Bounds on the spin states of a linear bridge between formally e_g¹ and e_g³ ions

The cluster has five orbitals and six electrons, with model parameters in eV:
- ion A: orbitals z² and x²−y² at ε = 1.4, with x²−y² raised by 0.5; U = 5, J = 0.8
- ligand L: orbital z at ε = −4; U = 4
- ion B: orbitals z² and x²−y² at ε = −7; U = 5, J = 0.8
Each atom has Σ εᵢnᵢ + U Σ nᵢ↑nᵢ↓, plus Kanamori's (U − 5J/2)nᵢnⱼ − 2J Sᵢ·Sⱼ + J(c†ᵢ↑c†ᵢ↓cⱼ↓cⱼ↑ + h.c.) for each pair of its orbitals. The hopping −t Σσ (c†ᵢσ cⱼσ + h.c.) has t = 1.5 for A(z²)–L(z) and B(z²)–L(z).

E(S) is this finite model's lowest energy with total spin S, measured from −12.6 eV, the rounded minimum without hopping. Which spin is lowest, and how much of the Hilbert space does a proof need?

Bounds are rounded outwards (lower ones down, upper ones up, after a tiny safety margin that can shift even round values). Unless stated otherwise, differences and percentages come from the printed numbers, and those marked ≤ are rounded up.

Write n(s) for an atom with n electrons and spin s. The atomic multiplets used below are
- A: 0(0) at 0; 1(1/2) at 1.4 and 1.9; 2(1) at 5.9; 2(0) at 7.357, 7.5 and 9.243; 3(1/2) at 15.7
- L: 0(0) at 0; 1(1/2) at −4; 2(0) at −4
- B: 2(0) at −9.8 and −8.2; 3(1/2) at −10; 4(0) at −6

Sort the states of spin S into classes by the multiplet on each atom. If a state's parts have lengths xₖ, then ⟨H⟩ ≥ Σ fₖxₖ² − 2Σ τₖₗxₖxₗ, where fₖ is class k's atomic energy and τₖₗ, for l < k, is the norm of the hopping between two classes. So this comparison matrix's lowest eigenvalue bounds E(S) from below. H also conserves the parity of the electron count in each of {A(z²), L(z), B(z²)}, A(x²−y²) and B(x²−y²), so each parity sector can have its own matrix, and E(S) is at least the least of their bounds. Numerically a lowest state lies in (even, even, even) for S = 0 and (odd, odd, even) for S = 1. There the matrix has 19 classes for S = 0 and 11 classes for S = 1, of which the table lists the main ones.

class | A L B | f | τ to earlier rows, S = 0 | τ to earlier rows, S = 1 | x² at the bound, S = 0 | true weight
1 | 1(1/2) 2(0) 3(1/2) | 0 | – | no such state | 0.743 | 0.744
2 | 1(1/2) 2(0) 3(1/2) | 0.5 | no such state | – | – | –
3 | 0(0) 2(0) 4(0) | 2.6 | – | no such state | 0.050 | 0.050
4 | 1(1/2) 1(1/2) 4(0) | 4 | 1.50 to 1, 2.12 to 3 | no such state | 0.148 | 0.149
5 | 1(1/2) 1(1/2) 4(0) | 4.5 | no such state | 1.50 to 2 | – | –
6 | 2(1) 1(1/2) 3(1/2) | 4.5 | no such state | 1.84 to 2 | – | –
7 | 2(1) 2(0) 2(0) | 4.7 | no such state | 1.50 to 6 | – | –
8 | 2(0) 1(1/2) 3(1/2) | 5.957 | 1.31 to 1 | no such state | 0.041 | 0.040
9 | 2(0) 1(1/2) 3(1/2) | 6.1 | no such state | 1.06 to 2 | – | –
10 | 2(1) 2(0) 2(0) | 6.3 | no such state | 1.50 to 6 | – | –
11 | 2(0) 1(1/2) 3(1/2) | 7.843 | 0.727 to 1 | no such state | 0.007 | 0.007
12 | 2(1) 0(0) 4(0) | 12.5 | no such state | 1.50 to 5, 2.12 to 6 | – | –
13 | 2(0) 0(0) 4(0) | 13.957 | 1.86 to 4, 2.12 to 8 | no such state | 0.006 | 0.006
14 | 3(1/2) 0(0) 3(1/2) | 18.3 | no such state | 1.84 to 6, 1.06 to 9 | – | –
the rest | … | … | … | … | 0.005 | 0.004

With their entries unrounded, the whole matrices' lowest eigenvalues are at least −1.0502 and −0.9620. Next, keep all states below a cut in f. Alone they give an upper bound. Keeping their coupling to the rest, whose own block is replaced by floors from its comparison matrix, gives a lower bound. For S = 0 the cuts keep 4, 5, 12, 25 and 34 of 50 states. The last row is a verified diagonalization, and the others took 0.2 s in all.

method | E(0) | E(1)
classes by charge alone | ≥ −1.620 | ≥ −1.514
classes by multiplet | ≥ −1.051 | ≥ −1.071
classes by multiplet and parity | ≥ −1.051 | ≥ −0.962
cut at 1 eV | [−1.051, 0.001] | [−0.962, 0.001]
cut at 3 eV | [−1.051, 0.001] | [−0.962, 0.001]
cut at 6 eV | [−1.051, −0.879] | [−0.962, −0.732]
cut at 10 eV | [−1.050, −0.947] | [−0.878, −0.786]
cut at 16 eV | [−1.047, −1.046] | [−0.857, −0.823]
all states | [−1.0463, −1.0462] | [−0.8564, −0.8563]

For S = 0 the multiplet bound in the sector shown misses the last row's upper end by 0.004 eV, or 0.38% of |E(0)|, which measures the gain from hopping. Making the true state's couplings between classes all negative accounts for 100% of the unrounded slack; that part is interference around loops of classes. The ground state is a singlet, as the same diagonalization puts the spins not shown at or above 1.99 eV, and the triplet is 189.8 to 190.0 meV higher. Given its upper bound, the rows down to classes by multiplet and parity already exclude the other spin shown.

With every hopping scaled, the bound by multiplet and parity and a numerical eigenvector give these brackets.

factor | E(0) | E(1) | width/|E(0)|
0.25 | [−0.05828, −0.05825] | [−0.05676, −0.05673] | ≤0.06%
0.5 | [−0.24218, −0.24190] | [−0.21962, −0.21938] | 0.12%
1.5 | [−2.376, −2.358] | [−2.490, −2.196] | 0.76%
2 | [−4.005, −3.962] | [−4.283, −3.765] | 1.1%